Two-electron density-matrix bounds for triplet dibromocarbene (CBr₂) with C–Br at 2.6 Å, (6e, 6o)

The model geometry, chosen for the triplet, is C2v, with these bond lengths in Å: each C–Br 1.82. Angle: Br1–C–Br2 130°. From there C–Br1 and C–Br2 are set to 2.6 Å, the pieces moving rigidly. H is the Coulomb Hamiltonian of 6 electrons in the 6 natural orbitals of a ³B₁ CASSCF/cc-pVDZ solution, with 35 inner orbitals (13 a₁, 5 a₂, 5 b₁, 12 b₂) kept full. This finite model is defined by its integrals in double precision, and its lower bounds say nothing about the continuum.

Orbitals (C2v labels; main atomic weights):
1 (a₁): on C; C 2s 88%, Br 4p 12%
2 (b₂): σ(C–Br); Br 4p 67%, C 2p 33%
3 (a₁): σ*(C–Br); Br 4p 70%, C 2p 19%
4 (b₁): C 2pπ
5 (b₂): σ*(C–Br); C 2p 66%, Br 4p 34%
6 (a₁): on C; C 2p 79%, Br 4p 19%

The determinant Φ with occupations |221100⟩ and unpaired spins up lies at −5182.3747 hartree. E is H's lowest triplet eigenvalue, in millihartree (mEh) from there, and −E will be called the correlation energy. How closely does each positivity condition bound E, and what does it forbid?

Energy bounds are rounded outwards (lower ones down, upper ones up). The gaps and percentages that follow come from the printed numbers, and are rounded down where marked ≥.

⟨H⟩ is linear in the one- and two-electron density matrices (the moments), so its minimum under conditions that every state obeys is a lower bound, here certified in interval arithmetic. The minimizing moments are called the optimum. With annihilators a, occupations n = a†a and their total N, ⟨B†B⟩ ≥ 0 for any linear combination B of monomials aa (D), a†a† (Q) or a†a (G). For aaa (T1) or a†aa (T2), the three-electron terms cancel in ⟨B†B + BB†⟩ ≥ 0. With S_z = S = 1, the sum rules are ⟨X(N↑ − 4)⟩ = ⟨X(N↓ − 2)⟩ = ⟨XS₊⟩ = 0 for X = 1 or a†a. They fix 6 ↑↑, 8 ↑↓ and 1 ↓↓ electron pairs, and 1, 8 and 6 hole pairs. The 314 distinct moments fill blocks of these sizes.
operators | A₁ | A₂ | B₁ | B₂
D, Q, ΔS_z = 0 | 14 | 4 | 6 | 12
D, Q, ΔS_z = ±1 | 4 | 2 | 3 | 6
G, ΔS_z = 0 | 28 | 8 | 12 | 24
G, ΔS_z = ±1 | 14 | 4 | 6 | 12
T1, ΔS_z = ±1/2 | 27 | 18 | 17 | 28
T1, ΔS_z = ±3/2 | 4 | 6 | 4 | 6
T2, ΔS_z = ±1/2 | 99 | 54 | 57 | 96
T2, ΔS_z = ±3/2 | 27 | 18 | 17 | 28

H couples Φ by V = 70 mEh to a function with occupations |211110⟩ that lies Δ = 289 above it, so those two alone reach about Δ/2 − √(V² + Δ²/4) = −16. Full CI (51 ³B₁ functions) gives a state Ψ with the leading weights |221100⟩ 0.786, |211110⟩ 0.060, |202101⟩ 0.030, |210111⟩ 0.030, |201120⟩ 0.028, |121101⟩ 0.020 and occupations 1.931, 1.751, 1.002, 1.000, 0.184, 0.133. Ψ proves E ≤ −96.136 and is numerically exact, so a lower bound's gap to that is its own slack. Among cheaper upper bounds, CISD (32 functions) gives −86.6 and CISDT (48 functions) gives −94.56, with excitations counted by orbital occupations.

In the ladder, Pauli caps each spin orbital at one electron. An eigenvalue is the least value of a condition's mean square over B with coefficients of norm 1, and the last column has those below −10⁻⁵ of the next two conditions, at each optimum.
conditions | E ≥ | gap | gap over −E | seconds | eigenvalues
D | −1497 | 1400.864 | 1457% | 0.06 | Q −1.4, G −3.9
D+Pauli | −1277 | 1180.864 | 1228% | 0.07 | Q −1.0, G −3.3
DQ | −283.6 | 187.464 | 195% | 0.08 | G −0.74, T1 −0.46
DG | −121.3 | 25.164 | 26% | 0.1 | Q −0.054, T1 −0.054
DQG | −107.35 | 11.214 | 12% | 0.2 | T1 −0.023, T2 −0.037
DQG+T1 | −99.27 | 3.134 | 3.3% | 0.3 | T2 −0.0089
DQG+T2 | −96.712 | 0.576 | 0.60% | 1.2 | T1 −0.0013
DQG+T1+T2 | −96.592 | 0.456 | 0.47% | 1.5 | –

D alone lets orbital 1 [on C] hold 2.54 electrons, and Pauli closes 16% of the D gap.

The D+Pauli optimum violates Q, for example on orbitals 1 [on C] and 5 [σ*(C–Br)]. For B = a†₁↑a†₅↑, B†B = (1−n₁↑)(1−n₅↑) = 1 − n₁↑ − n₅↑ + n₁↑n₅↑ has the mean 0.013 in Ψ, but −0.982 in that optimum. In all, Q closes 84% of the D+Pauli gap. Imposing this inequality alone gives E ≥ −1194, or 8.4% of the gain from Q. All of Q on these 2 orbitals gives E ≥ −1135, or 14% of that gain.

The DQ optimum violates G, for example on orbitals 1 [on C] and 4 [C 2pπ]. Take B₁ = a†₄↑a₄↓ and B₂ = a†₁↑a₁↓.
rounded mean of | Ψ | DQ
B₁†B₁ = (1−n₄↑)n₄↓ = n₄↓ − n₄↑n₄↓ | 0.017 | 0.018
B₂†B₂ = (1−n₁↑)n₁↓ = n₁↓ − n₁↑n₁↓ | 0.008 | −0.012
B₁†B₂ = a†₄↓a₄↑a†₁↑a₁↓ = a†₁↑a†₄↓a₄↑a₁↓ | 0.001 | 0.099
The last column's −0.012 for B₂ is already impossible, and the cross term makes it worse. For B = B₁ − B₂, ⟨B†B⟩ = 0.018 − 0.012 − 2×0.099 = −0.192, against 0.023 in Ψ. In all, G closes 94% of the DQ gap. Imposing this 2×2 block alone gives E ≥ −282.1, or 0.9% of the gain from G. All of G on these 2 orbitals gives E ≥ −282.1, or 0.9% of that gain.

The DG optimum violates Q, for example on orbitals 3 [σ*(C–Br)], 4 [C 2pπ] and 6 [on C]. Take B₁ = a†₃↑a†₄↑ and B₂ = a†₄↑a†₆↑.
rounded mean of | Ψ | DG
B₁†B₁ = (1−n₃↑)(1−n₄↑) = 1 − n₃↑ − n₄↑ + n₃↑n₄↑ | 0.001 | 0.018
B₂†B₂ = (1−n₄↑)(1−n₆↑) = 1 − n₄↑ − n₆↑ + n₄↑n₆↑ | 0.013 | −0.001
B₁†B₂ = (1 − n₄↑)a†₆↑a₃↑ | 0.003 | −0.027
The last column's −0.001 for B₂ is already impossible, and the cross term makes it worse. For B = B₁ + B₂, ⟨B†B⟩ = 0.018 − 0.001 − 2×0.027 = −0.037, against 0.020 in Ψ. In all, Q closes 55% of the DG gap. Imposing this 2×2 block alone gives E ≥ −121.1, or 1.4% of the gain from Q. All of Q on these 3 orbitals gives E ≥ −121.1, or 1.4% of that gain.

The DQG optimum violates T1, for example on orbitals 4 [C 2pπ] and 6 [on C]. For B = a₆↑a₄↓a₄↑ (braces are anticommutators), {B†, B} = n₄↑n₄↓n₆↑ + (1−n₄↑)(1−n₄↓)(1−n₆↑) = 1 − n₄↑ − n₄↓ − n₆↑ + n₄↑n₄↓ + n₄↑n₆↑ + n₄↓n₆↑ has the rounded mean 0.000 in Ψ, but −0.008 in that optimum. In all, T1 closes 72% of the DQG gap. Imposing this inequality alone gives E ≥ −107.26, or 1.1% of the gain from T1. All of T1 on these 2 orbitals gives E ≥ −107.26, or 1.1% of that gain.

The DQG optimum violates T2, for example on orbitals 1 [on C], 2 [σ(C–Br)], 4 [C 2pπ] and 5 [σ*(C–Br)]. Take B₁ = a†₄↓a₂↓a₁↑ and B₂ = a†₄↑a₅↑a₁↑.
rounded mean of | Ψ | DQG
{B₁†, B₁} = n₁↑n₂↓(1−n₄↓) + (1−n₁↑)(1−n₂↓)n₄↓ = n₄↓ + n₁↑n₂↓ − n₁↑n₄↓ − n₂↓n₄↓ | 0.818 | 0.807
{B₂†, B₂} = n₁↑(1−n₄↑)n₅↑ + (1−n₁↑)n₄↑(1−n₅↑) | 0.028 | 0.012
{B₁†, B₂} = [n₁↑ + (1−n₁↑)]a†₂↓a†₄↑a₅↑a₄↓ = a†₂↓a†₄↑a₅↑a₄↓ | 0.106 | 0.123
In the last column the cross term's size exceeds the Cauchy–Schwarz limit √(0.807×0.012) = 0.098. For B = B₁ − 5B₂, ⟨B†B + BB†⟩ = 0.807 + 25×0.012 − 10×0.123 = −0.123, against 0.458 in Ψ. In all, T2 closes 95% of the DQG gap. Imposing this 2×2 block alone gives E ≥ −107.33, or 0.2% of the gain from T2. All of T2 on these 4 orbitals gives E ≥ −106.92, or 4.0% of that gain.

The DQG+T1 optimum violates T2, for example on orbitals 1 [on C], 3 [σ*(C–Br)], 4 [C 2pπ] and 6 [on C]. Take B₁ = a†₆↑a₄↑a₁↓, B₂ = a†₃↑a₄↑a₁↓ and B₃ = a†₁↑a₄↑a₁↓.
rounded mean of | Ψ | DQG+T1
{B₁†, B₁} = n₁↓n₄↑(1−n₆↑) + (1−n₁↓)(1−n₄↑)n₆↑ = n₆↑ + n₁↓n₄↑ − n₁↓n₆↑ − n₄↑n₆↑ | 0.8760 | 0.8512
{B₂†, B₂} = n₁↓(1−n₃↑)n₄↑ + (1−n₁↓)n₃↑(1−n₄↑) | 0.0806 | 0.0801
{B₃†, B₃} = (1−n₁↑)n₁↓n₄↑ + n₁↑(1−n₁↓)(1−n₄↑) | 0.0101 | 0.0050
{B₁†, B₂} = −[n₁↓n₄↑ − (1−n₁↓)(1−n₄↑)]a†₃↑a₆↑ = (1 − n₁↓ − n₄↑)a†₃↑a₆↑ | 0.0321 | 0.0405
{B₁†, B₃} = −[n₁↓n₄↑ − (1−n₁↓)(1−n₄↑)]a†₁↑a₆↑ = (1 − n₁↓ − n₄↑)a†₁↑a₆↑ | −0.0429 | −0.0410
{B₂†, B₃} = −[n₁↓n₄↑ − (1−n₁↓)(1−n₄↑)]a†₁↑a₃↑ = (1 − n₁↓ − n₄↑)a†₁↑a₃↑ | 0.0187 | 0.0198
For B = B₁ − 3B₂ + 11B₃, the last column gives ⟨B†B + BB†⟩ = 0.8512 + 9×0.0801 + 121×0.0050 − 6×0.0405 − 22×0.0410 − 66×0.0198 = −0.2747, against 0.4529 in Ψ. In all, T2 closes 85% of the DQG+T1 gap. Imposing this 3×3 block alone gives E ≥ −99.20, or 2.6% of the gain from T2. All of T2 on these 4 orbitals gives E ≥ −98.51, or 28% of that gain.

The optima's moments, here and above, are uncertified. In this selection, n with no arrow counts both spins, and S is an orbital's spin.
rounded mean of | Ψ | DQG+T1+T2 | DQG+T1 | DQG | DQ
n₁ | 1.931 | 1.928 | 1.924 | 1.897 | 1.474
n₂ | 1.751 | 1.748 | 1.726 | 1.720 | 1.247
n₃ | 1.002 | 1.002 | 1.011 | 1.001 | 1.127
n₄ | 1.000 | 0.998 | 0.983 | 0.983 | 0.836
n₅ | 0.184 | 0.187 | 0.190 | 0.201 | 0.637
n₆ | 0.133 | 0.138 | 0.165 | 0.199 | 0.680
a†₅↑a†₅↓a₂↓a₂↑ | −0.155 | −0.155 | −0.153 | −0.167 | −0.323
a†₆↑a†₆↓a₁↓a₁↑ | −0.095 | −0.095 | −0.098 | −0.125 | −0.121
a†₆↑a†₆↓a₂↓a₂↑ | −0.072 | −0.071 | −0.068 | −0.045 | −0.016
S₃·S₄ | 0.163 | 0.161 | 0.151 | 0.135 | −0.013
S₃·S₅ | −0.022 | −0.022 | −0.019 | −0.016 | −0.020

So −96.592 ≤ E ≤ −96.136. CISD provably holds at least 86.6/107.35 ≥ 80.6% of the correlation energy by DQG, and 86.6/96.592 ≥ 89.6% by DQG+T1+T2.